Is there a gap in a qutrit chain with the moves 01 ↔ 10 and 12 ↔ 21?

Each site of an infinite chain has the states |0⟩, |1⟩, |2⟩, and H = Σhᵢ, where hᵢ acts on 2 consecutive sites as P₁ + 3P₂ + (1/2)P₃, with orthogonal projectors on
P₁: |01⟩ − |10⟩
P₂: |12⟩ − |21⟩
P₃: the span of |11⟩, |20⟩, |22⟩
Bound Δ, the infimum of the positive spectrum over all finite defects and domain walls between zero-energy states.

Lower bounds on the levels εₘ are rounded down.

The moves conserve the counts N(1) and N(2). Up to period 3, the repeating pattern on which no term acts is 0.

On 3 sites, h₁+h₂ splits the strings on which it acts into connected classes:
001 010 100: [[1,−1,0], [−1,2,−1], [0,−1,1]]/2, eigenvalues 0, 1/2, 3/2
011 101 110: [[2,−1,0], [−1,2,−1], [0,−1,2]]/2, characteristic polynomial (x − 1)(2x² − 4x + 1), eigenvalues (2 − √2)/2, 1, (2 + √2)/2
012 021 102: [[4,−3,−1], [−3,3,0], [−1,0,1]]/2, characteristic polynomial x(4x² − 16x + 9), eigenvalues 0, (4 − √7)/2, (4 + √7)/2
020 (and 3 more with this spectrum): 1/2
111 (and 2 more with this spectrum): 1
112 121 211 (and 1 more with this spectrum): [[4,−3,0], [−3,6,−3], [0,−3,4]]/2, characteristic polynomial (x − 2)(2x² − 10x + 3), eigenvalues (5 − √19)/2, 2, (5 + √19)/2
120 201 210: [[4,0,−3], [0,2,−1], [−3,−1,4]]/2, characteristic polynomial 4x³ − 20x² + 22x − 5, eigenvalues 0.308, 1.14, 3.55

Lower bounds. Let εₘ be the least nonzero level of m consecutive terms with open ends. Terms more than 1 apart commute, so their products are ≥ 0, and ‖h‖ ≤ 3. Squaring the block and adding its translates, as Knabe did, then gives Δ ≥ (mεₘ − 3)/(m − 1), which no length below makes positive. A semidefinite program also looks for a γ for which H² − γH splits into positive m-term pieces and positive distant products, so Δ ≥ γ.
m | largest matrix | εₘ ≥ | in the class of | unknowns in the program | γ | seconds
2 | 3 | 0.2928 | 011 | 5 | none | 0.02
3 | 6 | 0.1909 | 0011 | 37 | none | 0.03
4 | 10 | 0.1339 | 00011 | 191 | none | 0.07
5 | 20 | 0.0990 | 000011 | – | not run | 0.07
6 | 35 | 0.0761 | 0000011 | – | not run | 0.2
7 | 70 | 0.0603 | 00000011 | – | not run | 0.5

Upper bounds. H maps a finite defect in such patterns only to other shapes and positions of it, and any positive level among these is at least Δ (z is the Bloch phase per step, tried at ±1). A search of hundreds of defects for low levels gave this example:
- …000 1 000… only hops, in steps of 1. On it 2H = 2 − z − z⁻¹. Its rank is 0 at z = 1 but 1 at z = −1. So a band rises continuously from zero, as about 0.50 times the squared change in wave number.

Hence Δ = 0, and no block of any length could give a positive bound.